Ising model on the spinel cation lattice, with J₁, J₂, J₅, J₅′ and h

The infinite spinel cation lattice has sites (1,1,−3), (3,−1,−1) of type A and (0,0,0), (2,2,0), (2,0,2), (0,2,2) of type B, repeated with periods (4,4,0), (4,0,4) and (0,4,4), with metric R² = x² + y² + z². Each site has a spin σ = ±1, and H = Σ J σᵢσⱼ − Σ h σᵢ, counting each pair once, with couplings labelled by symmetry class.

class | R² | example | pairs per site
1 | 8 | (0,0,0) to (2,2,0), B–B | 2
2 | 11 | (−3,1,1) to (0,0,0), A–B | 4
5 | 27 | (5,1,1) to (0,0,0), A–B | 4
5′ | 27 | (3,3,3) to (0,0,0), A–B, Δz = ±3 | 4/3

Bound the ground-state energy per site, E₀, for (J₁, J₂, J₅, J₅′, h) = (−5, 2, 1, −1, 2), (20, 3, 5, 4, 34) and (−10, 3, −5, 7, 4).

With spatial averages M = ⟨σ⟩ and C = ⟨σᵢσⱼ⟩, the energy per site is E = 2J₁C₁ + 4J₂C₂ + 4J₅C₅ + (4/3)J₅′C₅′ − (1/3)hM_A − (2/3)hM_B. An inequality that holds in every state of a small cluster can be averaged over all the cluster's symmetry images. That makes it a linear constraint on these moments in any configuration, periodic or not. Below, a, b, c, … are the values on a cluster's sites, in order, and brackets give the classes of their pairs. Each step adds a constraint that the last optimum violates, and minimizes E again. The steps were picked from a wider search, with the final certificate known.

For (−5, 2, 1, −1, 2), E = −(2/3)M_A − (4/3)M_B − 10C₁ + 8C₂ + 4C₅ − (4/3)C₅′. Term by term, E ≥ −76/3 at the moments (M_A, M_B, C₁, C₂, C₅, C₅′) = (1, 1, 1, −1, −1, 1).
On the pair a (0,0,0), b (5,1,1) [types BA; in class 5], L₁ = ⟨(1−a)(1−b)⟩ = 1 − M_A − M_B + C₅ ≥ 0. It was −2 at the last optimum; now linear programming gives E ≥ −24 at (−1, 1, 1, −1, −1, 1).
On (0,0,0), (3,3,3) [types BA; in class 5′], L₂ = ⟨(1−a)(1+b)⟩ = 1 + M_A − M_B − C₅′ ≥ 0. It was −2; now E ≥ −70/3 at (0, 0, 1, −1, −1, 1).
On the triangle a (0,0,0), b (2,2,0), c (−1,−1,3) [types BBA; ab in class 1; ac in 2; bc in 5′], ⟨(a−b+c)²⟩ = 3 − 2C₁ + 2C₂ − 2C₅′ ≥ 1, as the sum is odd, so L₃ = 1 − C₁ + C₂ − C₅′ ≥ 0. It was −2; now E ≥ −64/3 at (−1, 1, 1, −1, −1, −1).
The certificate is E + 64/3 = L₁ + (1/3)L₂ + L₃ + 9(1 − C₁) + 7(1 + C₂) + 3(1 + C₅), in which no term is negative. From above, a search of periodic cells suggests σ = −1 on type A and σ = +1 on type B. Per cell 0 of 12, 24 of 24, 24 of 24 and 8 of 8 pairs are antiparallel, which matches the optimum, so E₀ = −64/3.
Relative to the ordering energy (a uniformly random configuration’s energy minus this one’s), 64/3, the gap went 19%, 13%, 9.4%, 0, and dropping one constraint reopens it to 6.3% (L₁) or 9.4% (L₃). Dropping just L₂ costs nothing. For general couplings the multipliers are h/2 on L₁, h/6 on L₂, (−8J₅′ − h)/6 on L₃, (8J₅′ + h − 12J₁)/6 on (1 − C₁), (24J₂ + 8J₅′ + h)/6 on (1 + C₂) and (8J₅ − h)/2 on (1 + C₅). Varying h alone, the proof holds for 0 ≤ h ≤ 8.

For (20, 3, 5, 4, 34), E = −(34/3)M_A − (68/3)M_B + 40C₁ + 12C₂ + 20C₅ + (16/3)C₅′. With L₁ to L₃, E ≥ −266/3 at (−1, 1, −1, −1, −1, −1).
On (0,0,0), (2,2,0) [types BB; in class 1], L₄ = ⟨(1−a)(1−b)⟩ = 1 − 2M_B + C₁ ≥ 0. It was −2; now E ≥ −232/3 at (0, 0, −1, −1, −1, −1).
On (0,0,0), (2,2,0), (2,0,2) [types BBB; all pairs in class 1], (a+b+c)² ≥ 1 gives L₅ = 1 + 3C₁ ≥ 0. It was −2; now E ≥ −490/9 at (−1/3, 1/3, −1/3, −1, −1, −1).
On (0,0,0), (−3,1,1), (0,2,2) [types BAB; ac in 1; ab, bc in 2], (a+b+c)² ≥ 1 gives L₆ = 1 + C₁ + 2C₂ ≥ 0. It was −4/3; now E ≥ −418/9 at (−1/3, 1/3, −1/3, −1/3, −1, −1).
On (0,0,0), (5,1,1), (0,2,2) [types BAB; ac in 1; ab, bc in 5], (a+b+c)² ≥ 1 gives L₇ = 1 + C₁ + 2C₅ ≥ 0. It was −4/3; now E ≥ −122/3 at (1/3, 1/3, −1/3, −1/3, −1/3, −1).
On the sites of L₂, L₈ = ⟨(1−a)(1−b)⟩ = 1 − M_A − M_B + C₅′ ≥ 0. It was −2/3; now E ≥ −334/9 at (1/3, 1/3, −1/3, −1/3, −1/3, −1/3).
On the regular tetrahedron a (0,0,0), b (2,2,0), c (2,0,2), d (0,2,2) [types BBBB; all pairs in class 1], ⟨(a+b+c+d−1)²⟩ = 5 − 8M_B + 12C₁ ≥ 1, so L₉ = 1 − 2M_B + 3C₁ ≥ 0. It was −2/3; now E ≥ −100/3 at (2/3, 0, −1/3, −1/3, −1/3, −1/3).
On a (3,−1,−1), b (0,0,0), c (2,2,0), d (1,−3,1), e (−3,1,1), f (2,0,2), g (0,2,2), k (−1,−1,3) [types ABBAABBA], add these lines, whose means follow the arrows:
  −(d + e) → −2M_A
  −(b + c + f + g) → −4M_B
  bc + bf + bg + cf + cg + fg → 6C₁
  bd + be + df + eg − gk → 3C₂
  cd + ce + dg + ef → 4C₅
  ag → C₅′
  de − ak → 0, in a further class 6, with R² = 32
Over 2⁸ states the least sum is −4, so L₁₀ = 4 − 2M_A − 4M_B + 6C₁ + 3C₂ + 4C₅ + C₅′ ≥ 0. It was −2; now E ≥ −76/3 at (2/3, 0, −1/3, 1/3, −1/3, −1/3).
On a (3,−1,−1), b (0,0,0), c (2,2,0), d (2,0,2), e (0,2,2) [types ABBBB; bc, bd, be, cd, ce, de in 1; ab, ac, ad in 2; ae in 5′], ⟨(b+c+d+e−a)²⟩ = 5 + 12C₁ − 6C₂ − 2C₅′ ≥ 1, so L₁₁ = 2 + 6C₁ − 3C₂ − C₅′ ≥ 0. It was −2/3; now E ≥ −74/3 at (1, 0, −1/3, 0, 0, 0).
The certificate is E + 74/3 = (2/3)L₅ + (4/3)L₈ + (2/3)L₉ + 5L₁₀ + L₁₁. Take σ = −1 only where x ≡ 2 mod 4 (6-site cell). Per cell 8 of 12, 12 of 24, 12 of 24 and 4 of 8 pairs are antiparallel, which matches the optimum, so E₀ = −74/3.
Relative to the ordering energy, 74/3, the gap went 259%, 214%, 121%, 88%, 65%, 50%, 35%, 2.7%, 0, and dropping one constraint reopens it to 2.2% (L₅), 5.4% (L₈), 1.8% (L₉), 35% (L₁₀) or 2.7% (L₁₁). For general couplings the multipliers are (8J₂ − 12J₅ − 8J₅′ + 2h)/3 on L₁, (2J₁ + 14J₂ − 18J₅ − 6J₅′ + h)/3 on L₅, (4J₅′ − 4J₂)/3 on L₈, (2J₂ − 6J₅ − 2J₅′ + h)/3 on L₉, (12J₅ + 4J₅′ − 4J₂ − h)/6 on L₁₀ and (12J₅ + 4J₅′ − 12J₂ − h)/6 on L₁₁. Varying h alone, the proof holds for 34 ≤ h ≤ 40.

For (−10, 3, −5, 7, 4), E = −(4/3)M_A − (8/3)M_B − 20C₁ + 12C₂ − 20C₅ + (28/3)C₅′. With L₁ to L₁₁, E ≥ −188/3 at (−1, 1, 1, −1, 1, −1).
On the sites of L₁, L₁₂ = ⟨(1−a)(1+b)⟩ = 1 + M_A − M_B − C₅ ≥ 0. It was −2; now E ≥ −184/3 at (0, 0, 1, −1, 1, −1).
On (0,0,0), (2,2,0), (−3,1,1) [types BBA; ab in 1; ac in 2; bc in 5], (a−b+c)² ≥ 1 gives L₁₃ = 1 − C₁ + C₂ − C₅ ≥ 0. It was −2; now E ≥ −112/3 at (0, 0, 1, 1, 1, −1).
On the sites of L₃, (b+c−a)² ≥ 1 gives L₁₄ = 1 − C₁ − C₂ + C₅′ ≥ 0. It was −2; now E ≥ −88/3 at (0, 0, 0, 0, 1, −1).
On the sites of L₇, (a−b+c)² ≥ 1 gives L₁₅ = 1 + C₁ − 2C₅ ≥ 0. It was −1; now E ≥ −28 at (−1/5, 1/5, 1/5, −1/5, 3/5, −1).
On a (7,−1,3), b (2,0,2), c (−3,1,1), d (0,−2,−2), e (1,−7,−3), f (4,−4,0) [types ABABAB; ab, bc, de in 5; cd, ef, fa in 5′], one of a = b, b = c, c ≠ d, d = e, e ≠ f, f ≠ a must fail. Their failure rates obey 3(1 − C₅)/2 + 3(1 + C₅′)/2 ≥ 1, or L₁₆ = 4 − 3C₅ + 3C₅′ ≥ 0. It was −4/5; now E ≥ −244/9 at (0, 1/3, 1/3, 0, 2/3, −2/3).
On (2,4,−2), (0,0,0), (5,1,1) [types BBA; ab in a further class 4, with R² = 24; bc in 5; ac in 5′], (a−b+c)² ≥ 1 gives 1 − C₅ + C₅′ − C₄ ≥ 0. On the tetrahedron a (4,0,−4), b (4,−4,0), c (0,0,0), d (5,1,1) [types BBBA; ad, bd, cd in 5; ab, ac, bc in a further class 6′, with R² = 32], ⟨(a+b+c−d−1)²⟩ = 5 + 2M_A − 6M_B − 6C₅ + 6C₆′ ≥ 1, so 2 + M_A − 3M_B − 3C₅ + 3C₆′ ≥ 0. On a (0,−2,−2), b (4,−4,0), c (0,0,0), d (4,−2,2), e (2,0,2) [types BBBBB; ac, bd, ce, de in 1; ab, ae, be, cd in 4; ad, bc in 6′], ⟨(a+b−c−d+e)²⟩ = 5 − 8C₁ + 8C₄ − 4C₆′ ≥ 1, so 1 − 2C₁ + 2C₄ − C₆′ ≥ 0. Adding these three with weights 6, 1 and 3 cancels C₄ and C₆′ and leaves L₁₇ = 11 + M_A − 3M_B − 6C₁ − 9C₅ + 6C₅′ ≥ 0. It was −2; now E ≥ −80/3 at (0, 0, 1/3, −1/3, 1/3, −1).
On (2,4,−2), (0,0,0), (5,1,1) [types BBA; ab in 4; bc in 5; ac in 5′], (a−b+c)² ≥ 1 gives 1 − C₅ + C₅′ − C₄ ≥ 0. On a (−4,2,−2), b (−1,3,−1), c (0,0,0), d (−3,1,1), e (−2,4,2) [types BABAB; ab, ad, bc, be, cd, de in 2; bd in a further class 3, with R² = 12; ac, ae, ce in 4], ⟨(a+b+c+d+e)²⟩ = 5 + 12C₂ + 2C₃ + 6C₄ ≥ 1, so 2 + 6C₂ + C₃ + 3C₄ ≥ 0. On a (2,4,−2), b (3,−1,−1), c (0,0,0), d (5,1,1), e (0,2,2) [types BABAB; ce in 1; bc in 2; bd in 3; ac, ae in 4; ab, cd, de in 5; ad, be in 5′], ⟨(b+c+e−a−d)²⟩ = 5 + 2C₁ + 2C₂ − 6C₅ + 4C₅′ − 2C₃ − 4C₄ ≥ 1, so 2 + C₁ + C₂ − 3C₅ + 2C₅′ − C₃ − 2C₄ ≥ 0. Adding these three cancels C₃ and C₄ and leaves L₁₈ = 5 + C₁ + 7C₂ − 4C₅ + 3C₅′ ≥ 0. It was −4/3; now E ≥ −716/27 at (1/3, −1/9, 1/3, −1/9, 5/9, −7/9).
On a (4,0,−4), b (5,−3,−3), c (1,1,−3), d (6,0,−2), e (4,2,−2), f (7,3,−1), g (4,−4,0), k (6,−2,0), l (0,0,0), m (8,0,0), o (2,2,0), p (4,4,0), r (1,−3,1), s (4,−2,2), t (2,0,2), u (7,−1,3), v (3,3,3), w (4,0,4) [types BAABBABBBBBBABBAAB], add:
  −8(de + dk + eo + ks + ot + st) → −48C₁
  2(bd + bk + ce + co + df + ef + ku + ov + rs + rt + su + tv) + ab + ac + bg + cl + fm + fp + gr + lr + mu + pv + uw + vw → 36C₂
  −7(be + bs + cd + ct + du + ev + fk + fo + kr + or + sv + tu) → −84C₅
  8(af + bm + cp + gu + lv + rw) → 48C₅′
  6(do + ds + ek + et + kt + os) − 3(ak + ao + dg + dp + el + em + gt + kw + ls + ms + ow + pt) → 0, in class 4
Over 2¹⁸ states the least sum is −96, so L₁₉ = 8 − 4C₁ + 3C₂ − 7C₅ + 4C₅′ ≥ 0. It was −2/3; now E ≥ −1648/63 at (0, 4/21, 3/7, −5/21, 1/3, −17/21).
The certificate is E + 1648/63 = (5/3)L₈ + (115/9)L₁₃ + (200/63)L₁₄ + (1/3)L₁₇ + (1/9)L₁₈ + (34/63)L₁₉. Take σ = −1 only where x + y − z ≡ 0, 5, 11 mod 16 (12-site cell). Per cell 6 of 24, 30 of 48, 18 of 48 and 14 of 16 pairs are antiparallel, and the moments are (0, 1/4, 1/2, −1/4, 1/4, −3/4), so −1648/63 ≤ E₀ ≤ −77/3. The gap, (1/3)·(1/2) + (1/9)·(1/2) + (34/63)·(1/2) = 31/63, comes from L₁₇ = 1/2, L₁₈ = 1/2 and L₁₉ = 1/2. The search did not close it.
Relative to the ordering energy, 77/3, the gap went 144%, 139%, 45%, 14%, 9.1%, 5.6%, 3.9%, 3.3%, 1.9%, and dropping one constraint widens it to 9.3% (L₈), 30% (L₁₃), 13% (L₁₄), 3.2% (L₁₇), 2.4% (L₁₈) or 3.3% (L₁₉). The simpler choice of σ = +1 everywhere has moments (1, 1, 1, 1, 1, 1), so the certificate's nonzero terms are L₁₈ = 12 and L₁₉ = 4, and it lies (1/9)·12 + (34/63)·4 = 220/63 above the lower bound.

The searches whose results were kept took 3 s.